Weighted Anderson clusters for the spin-1 Heisenberg trimerized chain

Each cell n ∈ ℤ has spins aₙ, bₙ and cₙ of length 1 (ħ = 1), and

H = Σₙ [aₙ·bₙ + bₙ·cₙ + 0.25 cₙ·aₙ₊₁].

Bound the ground-state energy per cell, e, by sharing each coupling among its copies in a finite cluster, equally and then optimally.

Gaps and percentage ranges come from the printed, rounded bounds, and the ranges are rounded outwards (lower ends down, upper ends up).

If the translates of K add up to H, then e is at least K's lowest level. All bounds are verified and rounded outwards. On the consecutive sites a₁, b₁, c₁, a₂ (written a₁…a₂), equal shares give

K = a₁·b₁ + b₁·c₁ + (1/4) c₁·a₂.

For total spin 0, with a₁ + b₁ of length 0, 1 or 2, the matrix is [[−5/2, 2√3/3, 0], [2√3/3, −7/4, √15/6], [0, √15/6, −1/4]]. The sectors of K begin at −3.387 for total spin 0 (3 multiplets), −3.224 for 1 (6), −2.830 for 2 (6), −0.800 for 3 (3) and 2.25 for 4 (1). The lowest is a root of 32λ³ + 144λ² + 118λ − 9. So e ≥ −3.387.

On a₁…b₂, equal shares give

K = (1/2) (a₁·b₁ + a₂·b₂) + b₁·c₁ + (1/4) c₁·a₂.

The lowest sectors of K begin at −3.056 for total spin 0 (6 multiplets), −3.415002 for 1 (15), −2.813 for 2 (15) and −1.748 for 3 (10). So e ≥ −3.41501.

The lowest multiplet has ⟨a₁·b₁⟩ = −1.21 and ⟨a₂·b₂⟩ = −1.87. To first order, moving part of a positive coupling to a copy with a higher mean raises the level. Optimizing and rounding gives

K = (5/6) a₁·b₁ + (1/6) a₂·b₂ + b₁·c₁ + 0.25 c₁·a₂.

The lowest sectors of K begin at −3.148 for total spin 0, −3.2971 for 1, −2.964 for 2 and −2.436 for 3. So e ≥ −3.298.

Matrix-product states of bond dimension χ give e ≤ −3.116 (χ = 2), −3.199 (χ = 4), −3.239 (χ = 8) and −3.240 (χ = 16 to 48). For 8 of the 16 clusters tried, picked by their results, the table has the lower bound with equal shares, that level's total spin, and the bound with optimized shares. A gap is the distance to −3.240 as a fraction of |e| ≈ 3.240.

cluster | spins | states | equal shares | total spin | gap | optimized | gap | time
a₁…a₂ | 4 | 81 | −3.387 | 0 | 4.5% | −3.387 | 4.5% | 0.01 s
c₁…a₃ | 5 | 243 | −3.298 | 1 | 1.8% | −3.298 | 1.8% | 0.01 s
a₁…c₂ | 6 | 729 | −3.319 | 0 | 2.4% | −3.297 | 1.8% | 0.06 s
a₁…a₃ | 7 | 2187 | −3.279 | 1 | 1.2% | −3.266 | 0.80% | 0.07 s
b₁…b₃ | 7 | 2187 | −3.565 | 1 | 10% | −3.280 | 1.2% | 0.08 s
c₁…c₃ | 7 | 2187 | −3.279 | 1 | 1.2% | −3.266 | 0.80% | 0.07 s
c₁…a₄ | 8 | 6561 | −3.293 | 0 | 1.6% | −3.266 | 0.80% | 0.3 s
a₁…c₃ | 9 | 19683 | −3.260 | 1 | 0.62% | −3.252 | 0.37% | 0.8 s

So −3.252 ≤ e ≤ −3.240. The lower bound comes from the row a₁…c₃, whose shares are listed below. The cluster b₁…b₃, which cuts a₁·b₁ on the left and b₃·c₃ on the right, leaves an optimized gap of 0.040, which is 1.5 times the 0.026 of a₁…a₃, which cuts c₀·a₁ on the left and a₃·b₃ on the right. On a₁…a₃ optimizing gains 0.013. With the rest kept equal, reweighting aₙ·bₙ and bₙ·cₙ alone recovers 23% of the unrounded gain; cₙ·aₙ₊₁ alone, 54% (separate gains need not add up).

On a₁…c₃, the rounded shares below, listed from left to right, prove e ≥ −3.252. At the optimum, some state of the lowest level gives all copies of a term one mean. The means are uncertified.

term | copies' means at equal shares | new shares | common mean at the optimum | trial state
aₙ·bₙ | −1.56, −1.47, −1.41 | 0.2, 0.54, 0.26 | −1.484 | −1.483
bₙ·cₙ | −1.41, −1.47, −1.56 | 0.26, 0.54, 0.2 | −1.484 | −1.483
cₙ·aₙ₊₁ | −1.19, −1.19 | 0.125, 0.125 | −1.131 | −1.102

The classical energy is −2.25, so fluctuations deepen it by 44.0 to 44.6%. Linear spin-wave theory gives −3.1824, above [−3.252, −3.240].

With coupling J on cₙ·aₙ₊₁, the cluster a₁…b₂ has these rounded best shares. The upper bounds use χ ≤ 16.

J | equal-share bound | shares of aₙ·bₙ | e ≥ | e ≤
0.125 | −3.346 | 0.9, 0.1 | −3.146 | −3.110
0.375 | −3.522 | 0.75, 0.25 | −3.456 | −3.384
0.5 | −3.654 | 0.75, 0.25 | −3.621 | −3.536
0.75 | −3.964 | 0.6, 0.4 | −3.957 | −3.861